The electron repulsion of HOGa from density matrices under an energy cap

HOGa is linear, in the order H–O–Ga along z. It has O–H = 0.96 Å and O–Ga = 1.78 Å. Ĥ is the Coulomb Hamiltonian of 8 electrons (32 more are frozen) in 8 orbitals: 9σ² 4π⁴ 10σ² of Hartree–Fock (RHF) in cc-pVDZ, and the 4 virtual combinations closest to the STO-3G space. Its rounded integrals define a finite-basis problem, not the continuum one. Energies are in mEh, with totals counted from E(RHF) = −1998.695 Eh. The Fock levels are 9σ −675 (59% on O), 4π −462 (93% on O), 10σ −343 (92% on Ga), 5π 174 (93% on Ga), 11σ 352 (68% on Ga) and 12σ 673 (49% on H). Percentages are uncertified weights of orbitals on atoms and, below, of vectors in excitations i → a of the RHF determinant (only the largest are listed).

ψ is the lowest of 492 ¹A₁ states (in C₂v), and A is the electron repulsion, Σ1/r_ij over pairs of the 8 active electrons (in Eh). Operators are projected on these states. Enclose ⟨A⟩ in ψ by semidefinite programs over the 352 elements of the one- and two-electron density matrices, given the electron number N, the spin S and an upper bound U on the energy. Bounds are rounded outwards. Widths are taken from the printed bounds; other table entries, intermediate steps and diagnostics use unrounded values.

On the ¹A₁ states, verified factorizations give A₋ = 7.79 ≤ A ≤ A₊ = 17.43. Every state has ⟨O†O⟩ ≥ 0 for O ~ aa (D), a†a† (Q) and a†a (G), and ⟨O†O + OO†⟩ ≥ 0 for aaa (T1) and a†aa (T2). For O ~ a†a that keep its spin and spatial symmetry, the eigenstate ψ also obeys 8 Brillouin equations ⟨[Ĥ, O]⟩ = 0 (B) and, being the lowest, stability, ⟨[O†, [Ĥ, O]]⟩ ≥ 0 (St). So ⟨A⟩ lies between the extremes of A over all density matrices that pass these tests and have ⟨Ĥ⟩ ≤ U; no gap is needed. With U = −52.89, from full CI, verified dual solutions give these intervals, whose widths are in units of 0.188, the distance from RHF's 12.205 to the uncertified true 12.017:
conditions | largest block | seconds | energy ≥ | ⟨A⟩ | width
D and occupations ≤ 2 | 16 | 0.20 | −2546 | [5.29, 14.05] | 47
DQ | 16 | 0.21 | −1071 | [6.60, 12.80] | 33
DQG | 24 | 0.64 | −66 | [11.56, 12.32] | 4.0
DQG + B | 24 | 0.60 | −66 | [11.75, 12.11] | 1.9
DQG + T1 + T2 | 160 | 19 | −53.51 | [11.93, 12.10] | 0.90
DQG + T1 + T2 + B | 160 | 19 | −53.51 | [11.979, 12.047] | 0.36

B removes 53% of the DQG width. It cannot raise the energy bound, since the relaxed set is closed under orbital rotations. T1 and T2 take the distance from that bound to U from 13.11 to 0.62, for which a square-root law predicts a width of 0.76×√(0.62/13.11) ≈ 0.17; it is 0.17. Keeping occupations between 0 and 2, DQG + B gives [11.70, 12.13] without D, [11.66, 12.12] without Q and [6.60, 12.22] without G.

On states of this N and S, with the squares O†O sorted by O's spin, the DQG certificates read, with rounded multipliers, A − 11.56 ⪰ 0.0146(U − Ĥ) + squares, whose mean in ψ includes 70% from singlet G, 14% from triplet G and 8.5% from singlet Q; and 12.32 − A ⪰ 0.0145(U − Ĥ) + squares, whose mean in ψ includes 65% from singlet G, 19% from triplet G and 7.2% from singlet D. DQG's extreme one-electron density matrices (uncertified) differ most in:
element | at the minimum | in ψ | at the maximum
4π–5π | 0.164 | 0.058 | −0.026
9σ–12σ | 0.044 | 0.0004 | −0.055
10σ–11σ | 0.017 | 0.049 | 0.110
10σ–12σ | −0.026 | 0.003 | 0.032
The minimum has |⟨[Ĥ, O]⟩| = 190 for the rotation of 9σ into 12σ, and a violated doublet T2 condition, led by a†(10σ) a(10σ) a(5π). The maximum has |⟨[Ĥ, O]⟩| = 200 for the rotation of 9σ into 12σ, and a violated doublet T2 condition, led by a†(11σ) a(12σ) a(9σ).

Looser caps give these intervals, beside the extremes over genuine states under the same cap:
cap U | all ¹A₁ states (uncertified) | DQG | DQG + B | DQG + B + St
none | – | [7.78, 17.43] | [7.93, 16.56] | [8.52, 13.38]
0 (RHF) | [11.27, 12.75] | [11.10, 12.78] | [11.49, 12.29] | [11.49, 12.26]
−49.8 (CISD) | [11.84, 12.20] | [11.52, 12.36] | [11.73, 12.13] | [11.73, 12.13]
−52.89 (full CI) | [12.011, 12.024] | [11.56, 12.32] | [11.75, 12.11] | [11.75, 12.11]

Under the RHF cap, DQG + B gives a narrower interval than perfect knowledge of which density matrices belong to states would. With no cap, B and St leave 50% of DQG's interval, and B alone 89%. The RHF value, 12.20498, is first excluded by DQG + B, and DQG + T1 + T2 + B proves that correlation in this space lowers ⟨A⟩ by 0.157 to 0.226 Eh.